A wire with five sharp bends

A hard-walled strip of width 1 has mitred corners. Its centre line comes from infinity, turns 60° left at A, runs 1, turns 90° right at B, runs 1.5, turns 90° left at C, runs 1, turns 60° left at D, runs 2, turns 45° right at E, and goes on for ever. Bound the eigenvalues λₙ of −∇² below the continuum's edge π².

Bounds are rounded outwards (lower ones down, upper ones up). Gaps and binding energies come from the printed numbers.

Let the two leads start 1/4 beyond the first and last inner corners. Cut each lead off. A hard wall at the cut raises the levels. A Robin wall with the coefficient κ = √(t − ε), where t is that lead's threshold, can only lower any level that lies below the energy ε. With ε at the edge, finite elements (Lehmann–Goerisch from below, Ritz from above) bracket the count:

lead kept, in widths | Robin levels ≥ | hard levels ≤ | count | time
0 | 8.434, 9.384, 10.04 | 8.648, 10.04 | 1 to 2 | 0.5 s
1/2 | 8.513, 9.460, 9.993 | 8.582, 9.773, 10.87 | 2 | 0.2 s
3/2 | 8.543, 9.526, 9.943 | 8.553, 9.617, 10.35 | 2 | 0.3 s

Putting ε at each level gives the lower bounds below, and trial tails that decay at the rate κ give the upper ones. Binding is the edge minus the upper bound.

n | κ | lower | upper | binding/edge | gap/binding
1 | 1.149 | 8.54787 | 8.54844 | 13.4% | 0.043%
2 | 0.5523 | 9.56422 | 9.56436 | 3.09% | 0.046%

So exactly two levels lie below the edge. By the same method, a lone bend has its lowest level in [9.8208, 9.8210] at 45°, [9.7195, 9.7199] at 60° and [9.1690, 9.1702] at 90°. So by the upper bounds λ₁ binds 1.89 times as strongly as the sharpest bend alone. The table gives the trial probabilities (uncertified).

n | AB | BC | CD | DE | both ends
1 | 20.2% | 44.1% | 22.2% | 7.4% | 6.1%
2 | 19.7% | 8.3% | 16.7% | 24.8% | 30.5%